Is Seidl's plan optimal for four particles with a Lorentzian repulsion?

On a continuous line, the unit cells from x = 0 to 9 have constant densities ρ = A 0.6, B 0.25, C 0.2, D 0.5, E 0.8, F 0.7, G 0.4, H 0.2, J 0.35. Pairs at distance d repel with w = 6.25/(d² + 6.25). V is the least mean repulsion of any plan, a joint distribution of the 4 positions with density ρ.

Bounds on V are rounded outwards (lower ones down, upper ones up), and percentages come from the printed numbers. Numbers after “at least” are rounded down, and those after “within” up.

With ∫xρ = 17.45 and ∫x²ρ ≈ 99.2333, the mean d² of a pair is at most (2/3)(99.2333 − 304.5025/4) ≈ 15.405, which would need a fixed centre of mass. As w is falling and convex in d², V ≥ 1.731.

The running totals of ρ are 0.6, 0.85, 1.05, 1.55, 2.35, 3.05, 3.45, 3.65, 4. Seidl's plan puts particles where they reach t, t + 1, t + 2 and t + 3, for t uniform in (0, 1), moving linearly through
t | positions | repulsion, at the unrounded positions
0 | 0, 2.75, 4.56, 5.93 | 2.642
0.05 | 0.08, 3, 4.63, 6 | 2.688
0.35 | 0.58, 3.6, 5, 6.75 | 2.610
0.45 | 0.75, 3.8, 5.14, 7 | 2.584
0.55 | 0.92, 4, 5.29, 7.5 | 2.458
0.6 | 1, 4.06, 5.36, 7.75 | 2.394
0.65 | 1.2, 4.13, 5.43, 8 | 2.366
0.85 | 2, 4.38, 5.71, 8.57 | 2.436
1 | 2.75, 4.56, 5.93, 9 | 2.585
Integrating over t gives V ≤ 2.53514. The plan would be optimal if w were convex in d, but w is concave below d ≈ 1.44. The tangent at d = 2.5 stays under w down to 0, and using it on that stretch makes w convex and gives V ≥ 2.47855. The two differ because neighbours come within 1.29.

A plan on cell centres becomes a continuous one, with the same distances, when all particles slide together across their cells. This one gives V ≤ 2.584:
probability | cells | d | repulsion, rounded
0.05 | ACFF | 2, 5, 5, 3, 3, 0 | 0.610 + 0.200 + 0.200 + 0.410 + 0.410 + 1.000 = 2.830
0.25 | ADEG | 3, 4, 6, 1, 3, 2 | 0.410 + 0.281 + 0.148 + 0.862 + 0.410 + 0.610 = 2.721
0.15 | ADFG | 3, 5, 6, 2, 3, 1 | 0.410 + 0.200 + 0.148 + 0.610 + 0.410 + 0.862 = 2.640
0.1 | ADFH | 3, 5, 7, 2, 4, 2 | 0.410 + 0.200 + 0.113 + 0.610 + 0.281 + 0.610 = 2.224
0.05 | AEEH | 4, 4, 7, 0, 3, 3 | 0.281 + 0.281 + 0.113 + 1.000 + 0.410 + 0.410 = 2.495
0.05 | BEEH | 3, 3, 6, 0, 3, 3 | 0.410 + 0.410 + 0.148 + 1.000 + 0.410 + 0.410 = 2.788
0.2 | BEFJ | 3, 4, 7, 1, 4, 3 | 0.410 + 0.281 + 0.113 + 0.862 + 0.281 + 0.410 = 2.357
0.15 | CEFJ | 2, 3, 6, 1, 4, 3 | 0.610 + 0.410 + 0.148 + 0.862 + 0.281 + 0.410 = 2.721

For a lower bound, take any plan and round each coordinate up or down at random, independently and without bias, to a mesh of spacing h. That adds a variance of h²/6 on average, so if w″ ≤ κ the repulsion rises by at most κh²/6 for each pair, or κh² in all. Here w″ peaks at d² = 6.25, and κ = 0.08 suffices. Whatever the plan, each cell's weight goes equally to its ends, giving node occupations m. So for any potential u on the nodes, the rounded plan costs at least the mesh bound, Σmu + min(repulsion − Σu), minimized over all their configurations. For h = 1, with an optimal u rounded:
x = 0, 1, 2, 3, 4, 5, 6, 7, 8, 9: m = 0.3, 0.425, 0.225, 0.35, 0.65, 0.75, 0.55, 0.3, 0.275, 0.175; u = 0, 0.316, 0.631, 1.047, 1.229, 1.31, 1.176, 0.76, 0.397, 0.081
Rounded down, Σmu is 3.4222 and the minimum is −0.8954, with particles at 1, 4, 5 and 8.

Finer meshes, with upper bounds from sliding plans across cells of side h (the best of which stands for V in gap/V), give
h | nodes | mesh bound | κh², rounded up | V ≥ | V ≤ | gap/V | time
1 | 10 | 2.526 | 0.080 | 2.446 | 2.584 | 5.4% | 0.02 s
1/2 | 19 | 2.534 | 0.020 | 2.514 | 2.548 | 1.3% | 0.03 s
1/4 | 37 | 2.5347 | 0.0050 | 2.5297 | 2.5388 | 0.36% | 0.1 s
1/8 | 73 | 2.53482 | 0.00125 | 2.53357 | 2.53605 | 0.098% | 1 s
1/16 | 145 | 2.53504 | 0.00032 | 2.53472 | 2.53525 | 0.021% | 19 s

The best of these bounds are 2.53472 ≤ V ≤ 2.53514, so Seidl's plan is within 0.017%, but not proved optimal. Changing the range in w = s/(d² + s), and taking the better of the mesh h = 1/8 and the bounds from Seidl's plan:
s | V ≥ | V ≤ | Seidl's plan | which is
1 | 0.8160 | 0.8161 | 0.8161 | optimal, as the tangent at d = 1 leaves w unchanged at all its distances
2.25 | 1.4419 | 1.4443 | 1.4443 | within 0.17%, but not proved optimal
16 | 3.64313 | 3.64426 | 3.66474 | too high by at least 0.56%
56.25 | 4.8884 | 4.8891 | 4.9254 | too high by at least 0.74%